Bazley's bounds for two particles on a 3-sphere, with van der Waals repulsion

Two spin-½ fermions on the surface of a 3-sphere in ℝ⁴ have H = −½(∇₁² + ∇₂²) + V, with V = 30/r⁶ along the chord r, for unit radius. E is the second level of symmetry ¹D°, whose states are functions of r times (x₁y₂ − x₂y₁)(z₁ − z₂) + (x₁z₂ − x₂z₁)(y₁ − y₂).

Bounds are rounded outwards (lower ones down, upper ones up). Gaps come from the printed numbers.

Write the state as f(r) times the free state with orbital momenta 1 and 2. On f, H = 11/2 + K + V, and means ⟨…⟩ have the weight r⁶(4 − r²)^(3/2) on [0, 2]. Here Krᵏ = ¼k(k + 10) rᵏ − k(k + 5) rᵏ⁻², so Kr² = −14 + 6r². ⟨Krᵏ⟩ = 0 gives ⟨r⁻⁶⟩ = 1/2, ⟨r⁻⁴⟩ = 1/3, ⟨r⁻²⟩ = 1/2, ⟨r²⟩ = 7/3, ⟨r⁴⟩ = 6, ⟨r⁶⟩ = 33/2, ⟨r⁸⟩ = 143/3 and ⟨r¹⁰⟩ = 143.

K has eigenfunctions f₀ = 1 and f₁ = 1 − (3/7)r², at 0 and 6, and ⟨f₁²⟩ = ⟨1 − (6/7)r² + (9/49)r⁴⟩ = 1 − 2 + 54/49 = 5/49. If P projects on the first n, Schwarz's inequality gives Bazley's V ≥ P(PV⁻¹P)⁻¹P. K plus this smaller operator is an n × n matrix with all other levels untouched, so its levels are lower bounds. V⁻¹ = r⁶/30 needs
⟨f₀|r⁶|f₀⟩ = ⟨r⁶⟩ = 33/2
⟨f₀|r⁶|f₁⟩ = ⟨r⁶ − (3/7)r⁸⟩ = 33/2 − 143/7 = −55/14
⟨f₁|r⁶|f₁⟩ = ⟨r⁶ − (6/7)r⁸ + (9/49)r¹⁰⟩ = 33/2 − 286/7 + 1287/49 = 187/98.
Normalized, V⁻¹ ≈ [[0.5500, −0.4099], [−0.4099, 0.6233]], which is inverted before rounding.
For n = 2, inverting and adding K gives [[3.5664, 2.3455], [2.3455, 9.1469]], with second eigenvalue 6.35665 + √(2.79025² + 2.3455²) ≈ 10.002 < 14, so E − 11/2 ≥ 10.001.

From above, ⟨1/r⁶ − (3/7)/r⁴⟩ = 1/2 − 1/7 = 5/14 and ⟨1/r⁶ − (6/7)/r⁴ + (9/49)/r²⟩ = 1/2 − 2/7 + 9/98 = 15/49 give the Ritz matrix [[15.000, 33.541], [33.541, 96.000]], with second eigenvalue 55.5 + √(40.5² + 33.541²) ≈ 108.086. Here are the bounds on E − 11/2, with gaps relative to V's shift of this level, about 6.19.
n | lower | upper | gap
2 | 10.001 | 108.086 | 1585%
3 | 12.059 | 14.125 | 33%
4 | 12.063 | 12.434 | 6.0%
8 | 12.1851 | 12.1896 | 0.073%
16 | 12.1863285 | 12.1863379 | 0.00015%
32 | 12.18633122332 | 12.18633122358 | 4.2×10⁻⁹%
Altogether 17.68633122332 ≤ E ≤ 17.68633122358.